An exciton in one subband of a thick well in a magnetic field

The attraction v is the mean of 1/√(r² + z²) over a Gaussian separation z with standard deviation w = 0.5. In excitonic units the relative motion in the continuum plane has H = −½∇² + V, with V = −v + 0.0078125r² for equal masses and zero pseudomomentum in a field B = 0.25. Enclose E, the second level with angular momentum m = 1.

Bounds are rounded outwards (lower ones down, upper ones up), and coefficients so as to lower each tangent and raise the parabola. Gaps and percentages come from the printed numbers.

On radial functions, with measure r dr, H = −½(d²/dr² + (1/r)d/dr) + 0.5/r² + V. Near 0, v ≈ 1.596 ln(1.060/r), and far out v ≈ 1/r − 0.125/r³. Since V ≥ −1/r, the Coulomb level with one node, n = 5/2, gives E ≥ −1²/(2·2.5²) = −2/25. V is convex in 1/r, so it lies above its tangent at r = 3.7, 0.3162 − 1.766/r. Hence E ≥ 0.3162 − 1.766²/(2·2.5²) ≥ 0.0666. V is concave in r², so it lies below the parabola −0.2863 + 0.01133r² that touches at r = 5.2. Its frequency is ω = √0.02266, so E ≤ −0.2863 + 4ω ≤ 0.3159.

Some values, each from the unrounded v:
r | r·v | V | tangent | parabola
0.1 | 0.380 | −3.80 | −17.3 | −0.286
0.5 | 0.790 | −1.58 | −3.22 | −0.283
1 | 0.913 | −0.905 | −1.45 | −0.275
2 | 0.972 | −0.455 | −0.567 | −0.241
3 | 0.987 | −0.259 | −0.272 | −0.184
5 | 0.995 | −0.00371 | −0.0370 | −0.00305
7 | 0.997 | 0.240 | 0.0639 | 0.269
10 | 0.999 | 0.681 | 0.140 | 0.847
20 | 1.00 | 3.08 | 0.228 | 4.25

Temple's E ≥ ⟨H⟩ − variance/(ρ − ⟨H⟩) needs a floor ρ under all but two levels of m = 1. The tangent at r = 4.7, with n = 7/2, gives 0.5154 − 2.606²/(2·3.5²) ≥ 0.2382. Counting nodes in a staircase below V gives ρ = 0.486.

Lehmann's and Ritz's bounds from r (1 + αr)exp(−αr), with a geometric sequence of α chosen afresh in each row. The moments (uncertified) are Ritz's, and the variance is that of the mixture with the highest Temple bound. Gaps are relative to the last ⟨v⟩.
functions | first α | ratio | ⟨r⟩ | ⟨v⟩ | variance | lower | upper | gap/⟨v⟩ | seconds, given the α
2 | 0.75 | 1.3 | 5.08 | 0.292 | 0.012 | 0.185 | 0.234 | 0.16 | 0.02
3 | 0.63 | 1.2 | 4.48 | 0.333 | 0.0055 | 0.198 | 0.217 | 0.061 | 0.02
4 | 1 | 1.2 | 4.62 | 0.310 | 0.0017 | 0.2068 | 0.2131 | 0.020 | 0.02
6 | 0.6 | 1.2 | 4.53 | 0.311 | 5.8e-4 | 0.20929 | 0.21024 | 0.0030 | 0.03
9 | 0.7 | 1.2 | 4.52 | 0.312 | 4.9e-5 | 0.20988 | 0.20999 | 3.5e-4 | 0.04
13 | 0.4 | 1.2 | 4.52 | 0.312 | 2.1e-6 | 0.2099650 | 0.2099723 | 2.3e-5 | 0.05
18 | 0.4 | 1.2 | 4.52 | 0.312 | 8.4e-7 | 0.2099694 | 0.2099721 | 8.7e-6 | 0.06

So 0.2099694 ≤ E ≤ 0.2099721. Half of the variance comes from r < 9.0 with two functions, and from r < 10 with 18. Relative to ⟨v⟩, the earlier lower bounds fall short of the best upper one by 93% (Coulomb) and 46% (tangent).

Some low levels:
m, level | tangent | parabola | lower | upper
0, 1 | −1.084 | −0.419 | −0.79844 | −0.79842
1, 1 | −0.1749 | −0.0364 | −0.12882 | −0.12881
0, 2 | −0.1749 | 0.1567 | −0.02416 | −0.02401
2, 1 | 0.0666 | 0.1567 | 0.11791 | 0.11792
1, 2 | 0.0666 | 0.3159 | 0.20996 | 0.20998
0, 3 | 0.0666 | 0.4625 | 0.30581 | 0.30607
So 2p lies at least 0.104 below 2s.